The transverse-field Ising model on a 9-site fragment of the face-centred cubic lattice, at Γ = 0.5

With Pauli matrices on 9 sites, H = C − Γ Σ Xᵢ and C = Σ J ZᵢZⱼ over 15 bonds:
J = 1 on 1–3, 1–4, 2–3, 2–5, 2–6, 2–7, 3–7, 4–8, 5–6, 5–8, 5–9, 6–7, 6–9, 7–9, 8–9
Bound the lowest energy E₀.

Bounds are rounded outwards (lower ones down, upper ones up), and the values g(b) are rounded down before they are summed. Errors come from the printed bounds.

C is least, −7, in 20 configurations, such as {1,2,7,8} down, which frustrates 2–7, 5–6, 5–9, 6–9. So −7 − 9×0.5 = −11.5 ≤ E₀ ≤ −7. Give each site half of its bonds' energy, of size at most ½Σ|J|. Xᵢ anticommutes with that, so E₀ ≥ −2×√(0.5² + 1²) − 2×√(0.5² + 1.5²) − 5×√(0.5² + 2²) ≥ −15.707. That ignores frustration. Sharing out only 0.15C, and bounding the rest by C's minimum, E₀ ≥ −0.85×7 − 2×√(0.5² + 0.15²) − 2×√(0.5² + 0.225²) − 5×√(0.5² + 0.3²) ≥ −11.007.

No off-diagonal element is positive, so E₀ ≥ min Hψ/ψ over configurations, for any ψ > 0 (Barta). Take ψ = r^(C/2) with r = 0.62. If flipping site i raises C by 2bᵢ, then Hψ/ψ = Σ g(bᵢ) with g(b) = −b/2 − 0.5×0.62ᵇ, which is at least −2.074 at b = 4, −1.62 at 3, −1.193 at 2, −0.81 at 1, −0.5 at 0, −0.307 at −1, −0.301 at −2, −0.598 at −3, −1.384 at −4. The worst configuration at each value of C:
C | configurations | down spins of the worst | Hψ/ψ
−7 | 20 | {1,2,7,8} | 2g(3) + 4g(2) + 3g(0) ≥ −9.512
−5 | 54 | {1,5,7} | 2g(4) + g(2) + g(1) + 4g(0) + g(−1) ≥ −8.458
−3 | 88 | {3,4,5} | g(4) + g(3) + 2g(2) + g(1) + g(0) + 3g(−2) ≥ −8.293
−1 | 114 | {1,2,7} | g(3) + 3g(2) + 2g(0) + 2g(−2) + g(−3) ≥ −7.399
1 | 96 | {2,3,4} | 3g(2) + g(1) + g(0) + g(−1) + 2g(−2) + g(−4) ≥ −7.182
3 | 68 | {1,2} | g(4) + g(2) + g(1) + g(0) + 3g(−2) + g(−3) + g(−4) ≥ −7.462
5 | 40 | {3,4} | g(3) + 2g(2) + g(−1) + 2g(−2) + 3g(−4) ≥ −9.067
7 | 12 | {2} | g(4) + g(−1) + 5g(−2) + g(−3) + g(−4) ≥ −5.868
9 | 12 | {3} | g(3) + g(0) + 3g(−2) + g(−3) + 3g(−4) ≥ −7.773
11 | 6 | {1} | g(2) + g(0) + g(−1) + g(−3) + 5g(−4) ≥ −9.518
15 | 2 | {} | 2g(−2) + 2g(−3) + 5g(−4) ≥ −8.718
So Barta's bound is E₀ ≥ −9.518.

The eigenvector certifies −8.74337 ≤ E₀ ≤ −8.74336. It has mean X ≈ 0.52, and weight ≈ 0.82 on the 20 minima of C. Optimized Barta and Rayleigh bounds, with sizes counted after symmetry, and errors from that upper end relative to the 1.74336 that it gains below −7:
  log ψ ∝ C (1 parameter): −9.508 (44%) and −8.509 (13%)
  a weight per bond (6 parameters): −9.178 (25%) and −8.623 (6.9%)
  + ZᵢZⱼ at distance 2 (11 parameters): −8.921 (10%) and −8.721 (1.3%)
  + all ZᵢZⱼ (14 parameters): −8.885 (8.1%) and −8.728 (0.88%)
  + any function of each bᵢ (19 parameters): −8.804 (3.5%) and −8.7336 (0.56%)
Minimizing ⟨H⟩ subject only to ⟨O†O⟩ ≥ 0 needs no enumeration. It gives −9.637 (51%; 46 moments) with O spanned by 1 and single Paulis, −9.239 (28%; 98 moments) with bond ZZ too and −8.775 (1.8%; 561 moments, 0.3 s) with all bond strings.

The two simple lower bounds at other fields, each retuned, with wC shared out among the sites and the rest bounded by C's minimum:
Γ | w | anticommutation ≥ | r | Barta ≥ | E₀ ≤
0.25 | 0.1 | −9.03 | 0.53 | −8.11 | −7.72
1 | 0.3 | −15.02 | 0.723 | −12.86 | −11.70
3 | 0.9 | −31.04 | 0.8667 | −28.93 | −28.07
10 | 1 | −91.32 | 0.9533 | −90.68 | −90.35